Quantum free energy of a tilted sextic well at T = 1

With ħ and Boltzmann's constant 1, H = p²/2 + V on the whole line, and V = (1/4)x⁶ − 2x² + (1/2)x. Bound F = −T ln Z, where Z = tr e^(−H/T).

Bounds are rounded outwards (lower ones down, upper ones up), and the gaps between them come from the printed numbers, unless stated otherwise.

Take a Gaussian state centred at −1 with variances 1/6 in x and 7/4 in p. By Wick, ⟨x⁶⟩ = 347/72 and ⟨x²⟩ = 7/6, so ⟨H⟩ = 7/8 + 347/288 − 7/3 − 1/2 = −217/288. The variances' product is (n + ½)² = 7/24, and that Bose occupation n gives the entropy S = (n + 1)ln(n + 1) − n ln n ≈ 0.16975. Any state has ⟨H⟩ − TS ≥ F (Gibbs–Bogoliubov), so F ≤ −0.9232.

Oscillator states |n⟩ of frequency 7/2 about −1 have ⟨H⟩ ≈ 0.0145773n³ + 0.481050n² + 2.73834n − 0.884475, whose lowest values are −0.884, 2.349, 6.633, 12.054, 18.699. By Peierls's inequality their Boltzmann factors sum to at most Z, so all those with n ≤ 39 together give F ≤ −0.9236.

From below, V = (43/100)x² + (1/2)x − 729/250 + P with P = ((1/4)x² + 9/10)(x² − 9/5)² ≥ 0. Dropping P lowers every level, and leaves a harmonic well with floor −3.06135 at −25/43 and ω² = 43/50. The floor plus T ln(2 sinh(ω/2T)), about −3.06135 − 0.03983, gives F ≥ −3.1012.

Golden–Thompson, tr e^(A+B) ≤ tr e^A e^B, puts F above its classical value: Z ≤ √(T/2π) ∫e^(−V/T). The first factor is 0.39894, and interval arithmetic puts the integral at most 15.381, so F ≥ −1.8142. Keeping ω²(x + 1/2)²/2 with the kinetic energy, for ω = 1, Mehler's kernel gives Z ≤ √(ω/(2π sinh(ω/T))) ∫exp((κ(x + 1/2)² − V)/T) with κ = ω²/2 − Tω tanh(ω/2T) ≈ 0.03788. The first factor is 0.3680, and with κ unrounded the integral is at most 15.996, so F ≥ −1.7727.

Jensen's inequality for paths about their centroid (Feynman–Hibbs) smears V with variance 1/(12T) = 1/12 into (1/4)x⁶ + (5/16)x⁴ − (123/64)x² + (1/2)x − 379/2304. The same formula then bounds Z from below, with an integral of at least 9.3873, so F ≤ −1.3204. Binding paths to their centroid with frequency ω = 10/3 (Feynman–Kleinert) cuts the variance to v = (T/ω²)(u coth u − 1) ≈ 0.071098, where u = ω/2T, and adds T ln(sinh u/u) − ω²v/2 ≈ 0.03138. The potential is then about 0.25x⁶ + 0.2666x⁴ − 1.943x² + 0.5x − 0.1095. Unrounded, it gives an integral of at least 9.7007, so F ≤ −1.3532.

Another split, picked for its gap in a larger basis, is V = (19/4)x² + (1/2)x − 27/2 + P with P = ((1/4)x² + 3/2)(x² − 3)². Now keep P, and let Π project on the harmonic well's lowest states. The levels of ΠHΠ bound F from above. Replacing P by the smaller PΠ(ΠPΠ)⁻¹ΠP (Bazley–Fox) bounds it from below, and changes only finitely many harmonic levels, so the rest sum exactly. Gaps are relative to the estimated mean energy above V's minimum, Δ ≈ 2.22.
states | F ≥ | F ≤ | gap/Δ | time
2 | −6.056 | 0.082 | 276% | <0.01 s
4 | −2.008 | −0.969 | 47% | <0.01 s
6 | −1.410 | −1.351 | 2.7% | <0.01 s
8 | −1.400 | −1.371 | 1.3% | <0.01 s
12 | −1.3913 | −1.3896 | 0.077% | <0.01 s
16 | −1.390893 | −1.390793 | 0.0045% | <0.01 s
24 | −1.3908739 | −1.3908731 | 3.6×10⁻⁵% | <0.01 s
With 12 states the first levels lie in [−1.021, −1.018], [−0.0207, −0.0196], [1.622, 1.628], [3.66, 3.69], [6.17, 6.21]. With the first split, 12 states would leave an unrounded gap of 5.7% of Δ. That split's harmonic bound beats the first row's lower bound.

These are the bounds on F over a range of temperatures, with each simple method's parameters chosen anew.
T | harmonic: F ≥ | classical: F ≥ | Mehler: F ≥ | 24 states | Gaussian: F ≤ | Peierls: F ≤ | Hibbs: F ≤ | Kleinert: F ≤
4 | −8.201 | −5.435 | −5.402 | [−5.292, −5.291] | −4.137 | −4.642 | −5.287 | −5.288
2 | −4.525 | −2.645 | −2.608 | [−2.411, −2.410] | −1.534 | −1.844 | −2.393 | −2.399
1 | −3.102 | −1.815 | −1.773 | [−1.391, −1.390] | −0.923 | −0.923 | −1.320 | −1.353
1/2 | −2.626 | −1.834 | −1.766 | [−1.086, −1.085] | −0.891 | −0.891 | −0.833 | −0.999
1/4 | −2.512 | −2.126 | −1.993 | [−1.025, −1.024] | −0.891 | −0.891 | −0.421 | −0.905